Branching on symmetry in a 2-RDM bound: 5 electrons in 7 orbitals of VSH⁻

VSH⁻. It lies in the xy plane. We keep 5 electrons in 7 localized ROHF/def2-SVP orbitals of the quartet, and freeze the other 36. Filled in the mean field: 1 = s(V). Half filled: 2 = dxy(V), 3 = dxz(V), 4 = dz²(V). Empty: 5 = dyz(V), 6 = outer s(V), 7 = outer hybrid(V). Outer orbitals lie beyond the valence shells.

H = Σ h_pq E_pq + ½ Σ (pq|rs)(E_pq E_rs − δ_qr E_ps), where E_pq = a_p†a_q + b_p†b_q, and a and b annihilate up and down electrons. Our bounds are for this finite model, defined by these rounded integrals, with h_pq = h_qp, (pq|rs) = (qp|rs) = (rs|pq) and all others zero. Repulsion integrals under 5 were replaced by their mean field. All energies are in millihartree.
h11 = −1101, h22 = −2146, h33 = −2154, h44 = −2124, h55 = −2070, h66 = −813, h77 = −955, h12 = −1, h14 = −62, h16 = 349, h17 = 22, h26 = 2, h27 = −20, h46 = −47, h47 = 317, h67 = −2
(11|11) = 219, (11|22) = 277, (11|33) = 278, (11|44) = 276, (11|55) = 274, (11|66) = 189, (11|77) = 259, (22|22) = 736, (22|33) = 679, (22|44) = 665, (22|55) = 652, (22|66) = 254, (22|77) = 448, (33|33) = 737, (33|44) = 682, (33|55) = 652, (33|66) = 254, (33|77) = 457, (44|44) = 721, (44|55) = 666, (44|66) = 253, (44|77) = 475, (55|55) = 677, (55|66) = 251, (55|77) = 452, (66|66) = 172, (66|77) = 228, (77|77) = 390
(12|12) = 5, (13|13) = 5, (14|14) = 7, (15|15) = 6, (16|16) = 32, (17|17) = 26, (23|23) = 29, (24|24) = 31, (25|25) = 27, (26|26) = 6, (27|27) = 10, (34|34) = 24, (35|35) = 27, (36|36) = 6, (37|37) = 8, (45|45) = 16, (46|46) = 7, (47|47) = 91, (56|56) = 7, (57|57) = 8, (67|67) = 17
(11|16) = −49, (11|17) = −10, (11|46) = 6, (11|47) = −9, (11|67) = 5, (22|14) = 18, (22|16) = −103, (22|17) = −12, (22|27) = 12, (22|46) = 19, (22|47) = −152, (33|14) = 20, (33|16) = −103, (33|27) = 11, (33|46) = 16, (33|47) = −156, (33|67) = −18, (44|14) = 23, (44|16) = −102, (44|27) = 10, (44|46) = 17, (44|47) = −167, (44|67) = −18, (55|14) = 21, (55|16) = −100, (55|27) = 10, (55|46) = 16, (55|47) = −147, (55|67) = −12, (66|16) = −38, (66|17) = −7, (66|46) = 6, (66|47) = −14, (77|14) = 12, (77|16) = −82, (77|46) = 10, (77|47) = −61, (77|67) = −5
(12|26) = −5, (13|36) = −5, (14|17) = 10, (14|46) = −5, (14|67) = −8, (15|56) = −6, (16|17) = 7, (16|46) = −5, (16|47) = 11, (17|46) = −8, (17|67) = −19, (24|27) = −10, (24|35) = −14, (25|34) = 10, (27|47) = −5, (34|37) = −7, (46|47) = −9, (46|67) = 6, (47|67) = 6

We want a narrow window on the energy E of the lowest quartet. Does symmetry help more than further positivity conditions? The variational 2-RDM (two-electron reduced density matrix) lower bound, or bootstrap, is a semidefinite program. Its unknowns are the one- and two-body moments (expectation values), and it minimizes ⟨H⟩ under conditions that the true state meets. The moments that it finds, the minimizer, need not be those of any state. They can be taken real, and averaged over spin rotations and the changes of orbitals' signs that leave H unchanged. For an open shell, averaging over rotations makes the program smaller but the bound weaker. We start with the sum rules ⟨N⟩ = 5, ⟨E_pq N⟩ = 5⟨E_pq⟩ and ⟨S²⟩ = 15/4, and with ⟨O†O⟩ ≥ 0 for every O that removes two electrons (the P condition), adds two (Q) or moves one (G). Our plan from the start is to branch on a symmetry. In the first step we compare that with some cheap conditions, and then we set a target for the gap. At each later step we try further conditions, going on to larger ones, up to a limit, if none gains much. We shortlist them by their results, and from that list keep the cheapest that meets the target, or else the cheapest that gains at least three quarters as much as the best.

For orbital 1, say, n1 = E11, m1 = 2 − n1, q1 = n1 − 1, S1 is its spin, and z1, s1 and d1 project on zero, single and double occupation. A configuration lists the number of electrons in each orbital. The upper bound comes from a trial state, here the lowest quartet eigenvector, at −4825.376. Its main configurations, with their weights rounded down, are 2111000 98.3%, 1111010 0.74%, 0111020 0.71%, 1110011 0.05%, 0111002 0.03%, 0111011 0.02%. Numbers are computed in floating point unless they are called proved. Proved bounds are rounded outwards. Unproved energies and gains can be off by 1 in their last digit, as we round them so that they add up. Working uses the printed numbers, an expectation value given without working uses the unrounded moments, and a 0 may be a small number rounded.

Step 1. P, Q and G give −4827.094, which leaves a gap of 1.718. We show a few of the moments, rounded, in units of 10⁻⁴. We mostly pick ones that differ a lot from the trial state's, or that a test below depends on.
moment | meaning | trial state | minimizer
d5 | dyz(V) doubly occupied | 1 | 22
n5 | electrons in dyz(V) | 1 | 2122
q4 | excess electrons in dz²(V) | −6 | −1813
s4 | dz²(V) singly occupied | 9991 | 8138
q2n5 | excess electrons in dxy(V) times electrons in dyz(V) | 0 | −286
E61 | an electron from s(V) to outer s(V) | 57 | −5
E42E53 | electrons from dxy(V) to dz²(V) and from dxz(V) to dyz(V) | 0 | 712
Against the trial state, the minimizer changes the terms of H that move no electrons by +6.24. Among the others, it saves most on moving two electrons from dxy(V) and dxz(V) to dz²(V) and dyz(V) (−3.42), then an electron from s(V) to outer s(V) (−1.21).

To find the numbered tests, we scan thousands of simple inequalities at the minimizer, and pick a few that it breaks, favouring short ones with a large estimated gain.

(1) X = q2 + n5, the electrons in dxy(V) and dyz(V) less 1, takes integer values, so X² ≥ X.
⟨X⟩ = ⟨q2 + n5⟩ = −111 + 2122 = 2011
⟨X²⟩ = ⟨1 + n5 − s2 + 2 d5 + 2 q2n5⟩ = 10000 + 2122 − 9886 + 2(22) + 2(−286) = 1708
⟨½X(X − 1)⟩ = ½(1708) − ½(2011) = −151.5, which is impossible. The trial state gives 1.

Erdahl's T1 condition is ⟨O†O + OO†⟩ ≥ 0 for any sum O of products of three annihilators. The three-body terms cancel. T2 is like T1, but for products of a creator followed by two annihilators. T2′ extends T2 by letting each of its two squares add its own single annihilators, on any of the same orbitals, to O. Braces limit O to some orbitals. Three sets in braces give the orbitals for each of O's three factors. We can ask that a few orbitals have a positive reduced density matrix, with only the electron numbers and spins that the other orbitals can complete. Its higher moments are new unknowns, shared with any other condition on those orbitals.
A condition's cost is its number of Lagrange multipliers: one for an equation or inequality, and r(r + 1)/2 for each spin block with r rows, which makes 3724 for P, Q and G. Its least eigenvalue is that of its matrix at the current minimizer, in the moments' units, with a row for each distinct product of operators. Its gain is the rise in the bound when we add it and solve again. A density matrix has a row for each allowed state. Higher moments are chosen to make the least eigenvalue as large as possible, even where kept conditions share them.
To search for good orbitals for a type of condition, we estimate the gains of many choices, solve with up to three of the most promising, and list the best. Other candidates may just take the orbitals of a numbered test. In all we solve with 8 conditions, and list 5.
condition | cost | least eigenvalue | gain
(1) alone | 1 | – | 0.116
T1 on {2}{2,4}{3,5} | 24 | −40 | 0.136
T2′ on {4,7} | 81 | −5.7 | 0.023
density matrix of {1,2,4,6} | 437 | −2.8 | 0.737
T2 on {2,5}†{1,3,6}{1,3,4,6} | 543 | −72 | 0.283

Now consider symmetry. Every term of H changes the number of electrons in {3,5} by an even amount, so an eigenstate can be taken to have a definite parity there, which is that of the number of singly occupied orbitals.
{3,5} is odd in the trial state, which requires 1 − s3 − s5 = 0. The minimizer has ⟨1 − s3 − s5⟩ = 10000 − 9881 − 2079 = −1960, which shows that it mixes in the other parity.

We can add the density matrix of such a set with both parities, or branch: solve once with only its even states and once with only its odd ones, and take the lower of the two bounds.
orbitals | both parities | even | odd | gain
{3,5} | −4827.091 | −4818.015 | −4826.613 | 0.481
As planned, we branch on {3,5}, which gains less than the best of the conditions above, even though we put a low cap on their cost. The density matrix with both parities already gives 0.003 of that gain. Adding all of T1 instead would gain 0.756 at a cost of 6958. The even branch is already above the trial state, so only the odd one needs more work, and its gap is 1.237. We set a target of 0.15. From now on, a density matrix keeps only the states that can occur in that branch.

Step 2.
moment | meaning | trial state | minimizer
d7 | outer hybrid(V) doubly occupied | 3 | 11
n5 | electrons in dyz(V) | 1 | 86
s4 | dz²(V) singly occupied | 9991 | 9897
m1n6 | holes in s(V) times electrons in outer s(V) | 376 | 494
E61E74 | electrons from s(V) to outer s(V) and from dz²(V) to outer hybrid(V) | −278 | −487

The negative eigenvalues of the whole T1 matrix, over spin orbitals, add up to −542 in those units, with most weight on products of the orbitals 136 (20%), 126 (20%), 146 (14%) and 116 (10%). Those of T2 add up to −2849, led by 6†16 (5%), 1†13 (5%), 5†16 (5%) and 1†12 (5%).

(2) The spin of outer hybrid(V) can't pair fully with s(V) and dz²(V) at once. They have spin j ≤ 1, and its product with a spin ½ is at least −(j + 1)/2. So S7·(S1 + S4) ≥ −s7.
⟨s7 + S1·S7 + S4·S7⟩ = 5 + (−5) + (−8) = −8, which is impossible. The trial state gives 7.5.

(3) This tests the amplitude for moving an electron from s(V) to outer s(V) with the T2 operators u = E31a6, v = E31a1 and w = E36a6, writing (u,v) for ⟨u†v + vu†⟩.
(u,u) = ⟨½ m1 + ½ n6 + ½ m1q3 − ½ m1n6 − ½ q3n6 − 2 S1·S3⟩ = ½(302) + ½(251) + ½(−25) − ½(494) − ½(−4) − 2(15) = −11, which is already impossible
(v,v) = ⟨½ − ½ m1 − ½ q3 + z1 + ½ m1q3⟩ = 5000 − ½(302) − ½(−18) + 130 + ½(−25) = 4975.5
(w,w) = ⟨½ + ½ q3 − ½ n6 + d6 − ½ q3n6⟩ = 5000 + ½(−18) − ½(251) + 105 − ½(−4) = 4972.5
(u,v) = ⟨−½ E61m1 − ½ E61q3 − ½ E31E63⟩ = −½(−1) − ½(−9) − ½(1026) = −508
(u,w) = ⟨½ E61n6 + ½ E31E63⟩ = ½(−3) + ½(1026) = 511.5
(v,w) = ⟨½ E61²⟩ = ½(−1848) = −924
For O = 12u + v − w, (O,O) = 144(−11) + 4975.5 + 4972.5 + 24(−508) − 24(511.5) − 2(−924) = −14256, which is impossible. The trial state gives 1870.

Doublet or quartet limits O to that spin. A triangle inequality says that the probabilities of an occupation pattern on three spin orbitals and of its opposite have a nonnegative sum.
We solve with 14 conditions, and list 9.
condition | cost | least eigenvalue | gain
T2 on {3}†{1,6}{1,6} | 11 | −64 | 0.168
T2 on {2,3}†{1,6}{1,6} | 39 | −64 | 0.348
density matrix of {1,4,7} | 77 | −2.1 | 0.160
T2′ on {3}†{1,6}{1,6,7} | 142 | −66 | 0.174
quartet T2 on {1,4,7}†{1,6,7}{4,6,7} | 171 | −8.1 | 0.166
T1 on {1,2,3,6} | 220 | −54 | 0.299
T1 on {1,6}{1,4,6}{1,2,3,4} | 328 | −58 | 0.404
density matrix of {1,2,4,6} | 372 | −3.9 | 0.477
all triangle inequalities | 728 | −5.2 | 0.017
We keep T1 on {1,6}{1,4,6}{1,2,3,4}, and the gap falls to 0.833.

Step 3.
moment | meaning | trial state | minimizer
d7 | outer hybrid(V) doubly occupied | 3 | 12
n5 | electrons in dyz(V) | 1 | 88
s4 | dz²(V) singly occupied | 9991 | 9932
m1q2 | holes in s(V) times excess electrons in dxy(V) | 0 | −61
E61E74 | electrons from s(V) to outer s(V) and from dz²(V) to outer hybrid(V) | −278 | −474

The negative eigenvalues of T1 add up to −238, led by 116 (18%), 226 (14%), 245 (10%) and 225 (7%). Those of T2 add up to −1616, led by 6†16 (3%), 1†22 (3%), 3†16 (3%) and 6†15 (3%).

(4) An odd number of electrons in s(V) leaves a net spin. With Y = m1 + 2 q2 − 1 and T = S1 + 2 S7, Y + 2Tz is odd, so its square is at least 1, and averaging over rotations gives 3Y² + 4T² ≥ 3.
⟨Y²⟩ = ⟨5 − m1 − 4 q2 + 2 z1 − 4 s2 + 4 m1q2⟩ = 50000 − 299 − 4(−4) + 2(96) − 4(9986) + 4(−61) = 9721
⟨T²⟩ = ⟨¾ s1 + 3 s7 + 4 S1·S7⟩ = ¾(106) + 3(7) + 4(−5) = 80.5
⟨3Y² + 4T² − 3⟩ = 3(9721) + 4(80.5) − 30000 = −515, which is impossible. The trial state gives 92.

We solve with 16 conditions, and list 8.
condition | cost | least eigenvalue | gain
density matrix of {1,2,7} | 77 | −2.9 | 0.038
T2′ on {1,2} | 81 | −22 | 0.019
(4) for every choice of orbitals | 210 | – | 0.019
T1 on {1,5,6,7} | 220 | −18 | 0.122
T1 on {2}{2,3,5}{1,2,4,6,7} | 289 | −17 | 0.083
quartet T2 on {1,4,6,7} | 300 | −7.0 | 0.107
density matrix of {1,2,4,6} | 372 | −1.5 | 0.240
T2′ on {1,7}†{6,7}{1,4,6,7} | 583 | −5.0 | 0.074
We keep the density matrix of {1,2,4,6}, and the gap falls to 0.593.

Step 4. The unit is now 10⁻⁵.
moment | meaning | trial state | minimizer
d7 | outer hybrid(V) doubly occupied | 35 | 103
n5 | electrons in dyz(V) | 13 | 441
m1n5 | holes in s(V) times electrons in dyz(V) | 26 | 636
S2·S7 | spin correlation of dxy(V) and outer hybrid(V) | 14 | 55
E74 | an electron from dz²(V) to outer hybrid(V) | 586 | 743
Against the trial state, the minimizer changes the terms of H that move no electrons by +1.35. Among the others, it saves most on moving an electron from dz²(V) to outer hybrid(V) (−0.58), then two electrons from s(V) and dz²(V) to outer s(V) and outer hybrid(V) (−0.48), then a pair from s(V) to dyz(V) (−0.28).

The negative eigenvalues of T1 add up to −558, led by 116 (33%), 136 (13%), 225 (8%) and 144 (7%). Those of T2 add up to −7229, led by 7†17 (5%), 7†47 (5%), 3†16 (4%) and 7†67 (4%).

(5) The spin of dxy(V) can couple to outer hybrid(V) only while that holds one electron, and S2·S7 is −¾ in a singlet and ¼ in a triplet. So S2·S7 ≤ ¼ s7.
⟨¼ s7 − S2·S7⟩ = ¼(71) − 55 ≈ −37, which is impossible. The trial state gives 11.2.

(6) W = S4·S7 − 2 S2·S7 vanishes unless outer hybrid(V) has an unpaired electron. If only orbital 4 has one too, W ≥ −¾, and if only 2 has, W ≥ −½. If both have, W is −¼ in the quartet and ¼ ± ½√7 in the doublets. So, rounding down, W ≥ −(9/8) s7.
⟨(9/8) s7 + S4·S7 − 2 S2·S7⟩ = (9/8)(71) + (−84) − 2(55) ≈ −114, which is impossible. The trial state gives 84.

We solve with 22 conditions, and list 12.
condition | cost | least eigenvalue | gain
density matrix of {2,7} | 14 | −19 | 0.011
(5) for every choice of orbitals | 42 | – | 0.032
density matrix of {2,4,7} | 77 | −8.5 | 0.042
T2 on {4,7}†{7}{1,2,4} | 99 | −51 | 0.019
T1 on {2}{3,5}{2,4,6,7} | 126 | −26 | 0.011
(6) for every choice of orbitals | 210 | – | 0.016
T1 on {1,5,6,7} | 220 | −61 | 0.069
quartet T2 on {1,4,6,7} | 300 | −60 | 0.062
density matrices of {1,3,6}, {1,4,7}, {2,4,7} and {4,6,7} | 308 | −16 | 0.172
T2′ on {4,7}†{2,7}{1,2,4} | 520 | −93 | 0.032
T1 on {1,4,5,6,7} | 875 | −100 | 0.157
T2 on {1,7}†{2,6,7}{1,2,4,6} | 991 | −63 | 0.044
We keep the density matrices of {1,3,6}, {1,4,7}, {2,4,7} and {4,6,7}, and the gap falls to 0.421.

Step 5. The unit is now 10⁻⁴.
moment | meaning | trial state | minimizer
d5 | dyz(V) doubly occupied | 1 | 10
n5 | electrons in dyz(V) | 1 | 30
m1n5 | holes in s(V) times electrons in dyz(V) | 3 | 44
S2·S5 | spin correlation of dxy(V) and dyz(V) | 0 | 5
E71E64 | electrons from s(V) to outer hybrid(V) and from dz²(V) to outer s(V) | 275 | 376

The negative eigenvalues of T1 add up to −54, led by 116 (27%), 126 (12%), 336 (8%) and 225 (7%). Those of T2 add up to −451, led by 6†16 (4%), 6†15 (3%), 3†16 (2%) and 7†16 (2%).

(7) The spin of dxy(V) can couple to dyz(V) only while that holds one electron. So S2·S5 ≤ ¼ s5.
⟨¼ s5 − S2·S5⟩ = ¼(10) − 5 = −2.5, which is impossible. The trial state gives 0.

(8) While dyz(V) holds one electron, the other orbitals have spin 1 or 2, to make 3/2 in all. Then S5·S = ½(S² + S5² − (S − S5)²) is 5/4 or −¾. So S5·S ≤ (5/4) s5.
⟨S5·S⟩ = ⟨¾ s5 + S1·S5 + S2·S5 + S3·S5 + S4·S5 + S5·S6 + S5·S7⟩ = ¾(10) + 4 + 5 + 0 + 4 + 5 + 2 = 27.5
⟨(5/4) s5 − S5·S⟩ = (5/4)(10) − 27.5 = −15, which is impossible. The trial state gives 0.

We solve with 16 conditions, and list 10.
condition | cost | least eigenvalue | gain
(8) alone | 1 | – | 0.045
(7) alone | 1 | – | 0.011
(8) for every choice of orbitals | 7 | – | 0.045
(7) for every choice of orbitals | 42 | – | 0.026
density matrix of {1,4,6,7} | 372 | −0.57 | 0.289
all triangle inequalities | 728 | −0.49 | 0.000
T1 on {1,4,5,6,7} | 875 | −8.2 | 0.148
T2 on {1,4,7}†{4,6,7}{1,4,6,7} | 1206 | −5.5 | 0.074
quartet T2 on {1,4,5,6,7} | 1275 | −0.79 | 0.011
T2′ on {1,4,7}†{1,6,7}{4,6,7} | 1446 | −5.2 | 0.073
We keep the density matrix of {1,4,6,7}, and the gap falls to 0.132.

That meets the target. Without branching, the same additions and the density matrix of {3,5} with both parities would leave 0.366. For comparison, the odd branch would leave 0.503 with all of T1 at a cost of 6958, or 0.017 with all of T2′ at a cost of 74781.

For the member of the multiplet with Sz = S, which S₊ annihilates, instead of the average over rotations, P, Q and G alone would cost 10675 and leave an energy gap of 0.115.

For the conditions that we kept, the Lagrange multipliers write H as a constant plus terms with nonnegative expectation values (a sum-of-squares certificate, too long to print). Rounding them and the trial state, checking in exact arithmetic and rounding the result outwards proves that the even branch is at least −4818.015, and that −4825.509 ≤ E ≤ −4825.375.
Evaluating the certificate in the trial state shows where the remaining gap is, rounded so as to add up: 0.033 in P, 0.029 in Q, 0.037 in G, 0.006 in the density matrix of {1,2,4,6}, 0.012 in the density matrices of {1,3,6}, {1,4,7}, {2,4,7} and {4,6,7} and 0.015 in the density matrix of {1,4,6,7}. The other conditions have under 0.001 each.